Bounds on the lowest ²B₂u and ⁴B₁g levels of He₂H₂³⁺ (60° rhombus, R = 2.5 bohr)

Three electrons move in the continuum around fixed nuclei: H(1), He(1), H(2) and He(2) go round a rhombus of side R, whose angle at H(1) is 60°, where R = 2.5. In atomic units Ĥ = h₁ + h₂ + h₃ + 1/r₁₂ + 1/r₁₃ + 1/r₂₃, with h = −∇²/2 − 1/r_H(1) − 2/r_He(1) − 1/r_H(2) − 2/r_He(2). Energies omit the nuclear repulsion, 4·2/2.5 + 4/2.5 + 1/4.33 ≈ 5.031. The point group is D2h, with H(1) at (2.17, 0, 0), He(1) at (0, 1.25, 0), H(2) at (−2.17, 0, 0) and He(2) at (0, −1.25, 0). In each of the sectors ²B₂u (transforming like y) and ⁴B₁g (transforming like xy), the levels are E₀ ≤ E₁ ≤ …, with each multiplet counted once. Enclose E₀.

Bounds are rounded outwards (lower ones and ρ down, upper ones up). Percentage gaps come from the printed numbers.

The simplest bound unites the centres. With the hydrogen-like g_A = −∇²/2 − 6/r_A, h = (1/6)g_H(1) + (1/3)g_He(1) + (1/6)g_H(2) + (1/3)g_He(2), so dropping the repulsion and filling each g's shells gives at least −40.5 for doublets (1s² 2s) and −27 for quartets (1s 2s 2p). The states of h below −0.88 are counted by the eigenvalues above 1 of its Birman–Schwinger kernel. Expanding that in 2024 Sturmians, with a bound on the rest, shows that eigenvalue number 28 is at most 0.98, so there are only 27: 7×ag + 5×b₂u + 4×b₃u + 4×b₁u + 2×b₁g + 2×b₃g + 2×b₂g + au. Gaussian orbitals |i⟩ approximate those, and b₃u + 2×b₂u + 2×ag + b₁g + b₂g + b₃g more allow for correlation. Bounds on their residuals prove h ≥ Σ eᵢ|i⟩⟨i| − 0.88(1 − P), where P projects on all 35. These are the main ones used below, with their radius about the centre of charge, their mean inverse distance from each kind of centre (which shows where they sit) and their e:

orbital | √⟨r²⟩ | ⟨1/r_H(1)⟩ | ⟨1/r_He(1)⟩ | e
1ag | 1.38 | 0.42 | 1.15 | −3.732
1b₂u | 1.49 | 0.40 | 1.26 | −3.510
1b₃u | 2.06 | 0.66 | 0.49 | −2.415
2ag | 2.09 | 0.66 | 0.61 | −2.264
1b₁u | 2.0 | 0.39 | 0.54 | −2.048
3ag | 2.3 | 0.45 | 0.56 | −1.849
1b₁g | 2.4 | 0.41 | 0.50 | −1.702
1b₃g | 2.5 | 0.34 | 0.50 | −1.580
2b₂u | 3.0 | 0.33 | 0.48 | −1.553
2b₃u | 2.8 | 0.55 | 0.44 | −1.434
3b₃u | 3.5 | 0.37 | 0.34 | −1.245
4b₃u | 3.6 | 0.31 | 0.31 | −1.023

Without repulsion a configuration has its bare energy, the sum of its e. Bazley's projection restores part of the repulsion: by Cauchy–Schwarz, 1/r₁₂ is at least the operator that is (Q r₁₂ Q)⁻¹ on a set Q of orbital pairs and 0 elsewhere. One use of it is to split Ĥ into pairs, as half the sum of hᵢ + hⱼ + 2/rᵢⱼ. Each term is then above −6.411 (³B₂u) as a triplet and −6.444 (¹Ag) as a singlet. That gives (3/4)(−6.411 − 6.444) ≥ −9.642 for doublets, which have on average 3/2 pairs of each kind, and (3/2)(−6.411) ≥ −9.617 for quartets, whose three pairs are all triplets. With the three projected repulsions kept together, a state with an electron outside P is only known to lie above the other two electrons' bound plus that electron's −0.88. That is a ceiling on the bounds, at −6.889 − 0.88 = −7.769 for doublets and −6.821 − 0.88 = −7.701 for quartets. With all pairs in Q, the sectors with the lowest bounds are:

sector | lowest configuration | bare | configurations | E₀ ≥
²B₂u | (1ag)² 1b₂u | −3.732 − 3.732 − 3.510 = −10.974 | 1922 | −9.127
²Ag | 1ag (1b₂u)² | −3.732 − 3.510 − 3.510 = −10.752 | 1950 | −8.890
²B₃u | (1ag)² 1b₃u | −3.732 − 3.732 − 2.415 = −9.879 | 1830 | −8.421
²B₁g | 1ag 1b₂u 1b₃u | −3.732 − 3.510 − 2.415 = −9.657 | 1802 | −8.329
²B₁u | (1ag)² 1b₁u | −3.732 − 3.732 − 2.048 = −9.512 | 1758 | −8.021
⁴B₁g | 1ag 1b₂u 1b₃u | −3.732 − 3.510 − 2.415 = −9.657 | 850 | −8.366
⁴B₂u | 1ag 1b₂u 2ag | −3.732 − 3.510 − 2.264 = −9.506 | 842 | −8.237
⁴B₃g | 1ag 1b₂u 1b₁u | −3.732 − 3.510 − 2.048 = −9.290 | 814 | −7.964
⁴B₃u | 1ag 1b₂u 1b₁g | −3.732 − 3.510 − 1.702 = −8.944 | 830 | −7.717
⁴B₁u | 1ag 1b₂u 1b₃g | −3.732 − 3.510 − 1.580 = −8.822 | 811 | ceiling

The next bare energies in ²B₂u are 1ag 1b₂u 2ag at −9.506, 1ag 1b₂u 3ag at −9.091 and (1ag)² 2b₂u at −9.017. The next bare energies in ⁴B₁g are 1ag 1b₂u 2b₃u at −8.676, 1ag 1b₂u 3b₃u at −8.487 and 1ag 1b₂u 4b₃u at −8.265. With Q limited to pairs of the lowest orbitals (40 s in all), the ceiling and the first two levels' bounds are:

orbitals | ²B₂u ceiling | E₀ ≥ | E₁ ≥ | ⁴B₁g ceiling | E₀ ≥ | E₁ ≥
2 | −7.794 | −9.249 | −9.109 | −7.724 | −9.260 | −8.279
3 | −7.793 | −9.248 | −9.109 | −7.724 | −8.436 | −8.279
4 | −7.793 | −9.231 | −8.692 | −7.722 | −8.430 | −8.277
6 | −7.781 | −9.210 | −8.455 | −7.711 | −8.419 | −8.266
9 | −7.781 | −9.198 | −8.377 | −7.709 | −8.396 | −8.264
13 | −7.779 | −9.189 | −8.212 | −7.709 | −8.387 | −7.853
27 | −7.776 | −9.173 | −8.191 | −7.706 | −8.379 | ceiling
31 | −7.769 | −9.149 | −8.170 | −7.702 | −8.373 | ceiling
35 | −7.769 | −9.127 | −8.161 | −7.701 | −8.366 | ceiling

For a normalized ψ of K symmetrized correlated Gaussians, λ = ⟨Ĥ⟩ is an upper bound and r = (Ĥ − λ)ψ is the residual. If λ < ρ ≤ E₁, then (Ĥ − E₀)(Ĥ − ρ) ≥ 0, which gives Temple's E₀ ≥ λ − ‖r‖²/(ρ − λ). Even with half its kinetic energy, h is certified to stay above −6.7. So with T the electrons' kinetic energy and any s > 0, Ĥ + c ≥ (T + s)/2 for c = 20.1 + s/2. Dividing the product by Ĥ + c discounts the residual's short wavelengths, and gives the weighted bound E₀ ≥ λ − μ(ρ + c)/(ρ − λ) for a certified μ ≥ 2⟨r|(T + s)⁻¹|r⟩. Both norms are rounded up far enough to cover the rounding of λ.

²B₂u has ρ = −8.161, s = 5 and c = 22.6:

K | λ | ‖r‖² | μ | Temple's bound | weighted bound | seconds
2 | −8.712 | 9.69 | 0.335 | −26.3 | −17.491 | 0.3
4 | −8.932 | 8.81 | 0.164 | −20.4 | −12.004 | 0.7
8 | −8.999 | 5.18 | 0.0561 | −15.19 | −9.966 | 1.4
16 | −9.023 | 4.09 | 0.0239 | −13.77 | −9.424 | 2.9
32 | −9.033 | 2.49 | 0.00746 | −11.89 | −9.157 | 9.4
64 | −9.0369 | 1.30 | 0.00183 | −10.53 | −9.0671 | 40
128 | −9.03768 | 0.592 | 0.000439 | −9.713 | −9.04492 | 150

In the last row ρ − λ = 0.87668, so the weighted bound subtracts 0.000439·14.439/0.87668 ≤ 0.00724.

⁴B₁g has ρ = −7.701, s = 5 and c = 22.6:

K | λ | ‖r‖² | μ | Temple's bound | weighted bound | seconds
2 | −8.189 | 8.88 | 0.213 | −26.4 | −14.693 | 0.3
4 | −8.283 | 6.02 | 0.0861 | −18.7 | −10.488 | 0.5
8 | −8.320 | 4.32 | 0.0318 | −15.30 | −9.086 | 1.3
16 | −8.336 | 2.70 | 0.0120 | −12.59 | −8.618 | 4.0
32 | −8.3414 | 1.60 | 0.00342 | −10.84 | −8.4210 | 12
64 | −8.3429 | 0.793 | 0.000847 | −9.58 | −8.3626 | 39
128 | −8.34327 | 0.429 | 0.000191 | −9.012 | −8.34771 | 190

In the last row ρ − λ = 0.64227, so the weighted bound subtracts 0.000191·14.899/0.64227 ≤ 0.00444.

Here are the lower bounds together. In brackets is each one's gap to the best upper bound, relative to the ionization energy (the ion's ground energy, from a separate trial function, less this level's upper bound: −6.874 + 9.037 = 2.163 for ²B₂u) and the mean electron repulsion (1.247 for ⁴B₁g).

method | ²B₂u | ⁴B₁g
united centres | −40.5 (1455%) | −27 (1496%)
bare | −10.974 (90%) | −9.657 (105%)
pairs | −9.642 (28%) | −9.617 (102%)
Bazley, 35 orbitals | −9.127 (4.1%) | −8.366 (1.8%)
Temple | −9.713 (31%) | −9.012 (54%)
weighted | −9.04492 (0.33%) | −8.34771 (0.36%)
E₀ ∈ | [−9.04492, −9.03768] | [−8.34771, −8.34327]

⁴B₁g − ²B₂u is in [0.68997, 0.70165], and the first row whose bound on ⁴B₁g proves that order is "Bazley, 35 orbitals". Adding at least 5.030 for the centres puts ²B₂u above −4.015, at least 0.832 above separated ground-state He + He⁺ + H⁺ + H⁺ (at most −(2 − 5/16)² − 2 ≤ −4.847, by a screened 1s² trial function). Adding at least 5.030 for the centres puts ⁴B₁g above −3.318, at least 1.182 above separated ground-state He⁺ + He⁺ + H + H⁺ (−2 − 2 − 1/2 = −4.5). The lowest doublet is ²B₂u, as the same methods give ²Ag ≥ −8.890, ²B₃u ≥ −8.421, ²B₁g ≥ −8.329 and at least −8.021 in every other sector. The lowest quartet is ⁴B₁g, as the same methods give ⁴B₂u ≥ −8.237, ⁴B₃g ≥ −7.964, ⁴B₃u ≥ −7.717 and at least −7.701 in every other sector. The last trial functions have these means, which are not bounds (Σ runs over the electrons or their pairs, and equivalent centres are averaged):

state | kinetic energy | r₁₂ | Σ1/rᵢⱼ | Σ1/r_H(1) | Σ1/r_He(1)
²B₂u | 4.802 | 2.21 | 1.768 | 1.252 | 3.276
⁴B₁g | 4.697 | 2.66 | 1.247 | 1.493 | 2.825